Ground state of 9 particles with the Yukawa repulsion exp(−r)/r on a sphere under gravity

9 identical classical particles lie on the sphere ρ² + z² = 1, each with the energy U = (1 + z) (ρ is the distance from the z axis). Each of the 36 pairs adds v = exp(−r)/r, with r the straight-line distance. Enclose the lowest energy E₀ over all configurations.

Bounds, including the cost of any other n, are rounded outwards (lower ones down, upper ones up). Gaps come from the printed bounds.

The tangent in r² at r = 1.5 gives v ≥ 0.33469 − 0.082641r² (rounded outwards). All points lie in a ball of squared radius 1, so Σ_pairs r² ≤ 81, while U ≥ 0, and E₀ ≥ 5.35.

The best of 600 numerical descents (point group C3v), with its particles grouped by place on the meridian, and with distances and energies from the unrounded positions:
particles | ρ | z | azimuths φ (°) | nearest r | ΣU | Σv within
3 | 0.979 | 0.202 | 0 120 240 | 1.089 | 3.6068 | 0.3243
3 | 0.954 | −0.299 | 60 180 300 | 0.987 | 2.1020 | 0.3477
3 | 0.553 | −0.833 | 0 120 240 | 0.957 | 0.4998 | 1.2033
Pairs between rows add 2.0568 (1 with 2), 1.5221 (1 with 3), 2.6460 (2 with 3). The total, verified and rounded up, gives E₀ ≤ 14.3088.

Let K(x, x′) = Σ_m K_m(s, s′) cos m(φ − φ′), s being the place on the meridian. If each K_m is a positive semidefinite form in a few functions of s, then Σ_ij K, with i = j included, is a sum of squares. Subtracting it and sharing the one-body terms among the pairs gives E₀ ≥ 36 min [v − 2K(x, x′) + W(x) + W(x′)] with W = [U − K(x, x)]/8. With functions adapted to the trial configuration above, a semidefinite program picks K at sampled positions, and the minimum is then bounded rigorously on small cells that cover all positions. Its dual, the relaxed optimum, is a pair distribution that no configuration need have. The table gives its (uncertified) particle count and mean z in zones cut midway between the rows above. Gaps are relative to 9a|v′(a)| = 6.75, with a = 0.987 the median nearest distance.
functions for m = 0, 1, … | relaxed optimum | lower bound | gap | seconds
4 1 | 0.02 at 0.33, 8.9 at −0.44, 0.08 at −0.72 | 11.98 | 35% | 4.9
5 2 1 1 | 1.79 at 0.43, 5.96 at −0.55, 1.25 at −0.74 | 13.432 | 13% | 6.8
6 4 3 2 1 | 3.61 at 0.14, 1.99 at −0.31, 3.4 at −0.79 | 14.2533 | 0.82% | 6.4
8 6 5 4 3 2 1 | 3.01 at 0.19, 2.65 at −0.27, 3.34 at −0.8 | 14.3036 | 0.077% | 5.6
11 9 8 7 6 4 3 2 2 1 | 3 at 0.2, 3 at −0.3, 3 at −0.83 | 14.3065 | 0.034% | 12

Most of the best kernel's gap of 0.0023 is lost in passing from sampled positions to whole cells.

The number n of particles with z > cos(23π/32) ≈ −0.634 is 6 in the trial and 6 in the best kernel's relaxed optimum. Once n is fixed, pairs with two, one or no particles there can have separate minima. For n = 6 a new kernel gives 15 × 0.3974571 + 18 × 0.3974154 + 3 × 0.3973003 ≥ 14.3072. One more kernel is made for n = 0 to 5 together and one for n = 7 to 9 together (28 s in all), and each n takes the best bound from any kernel, the earlier ones included:
n | E, at least
0 to 3 | 14.3304
4 | 14.3207
5 | 14.3109
6 | 14.3072
7 | 14.3115
8 | 14.3187
9 | 14.3206
Every ground state thus has n = 6, and any other n costs at least 0.0021 more. In all, 14.3072 ≤ E₀ ≤ 14.3088, a gap of 0.024% against the tangent's 133%.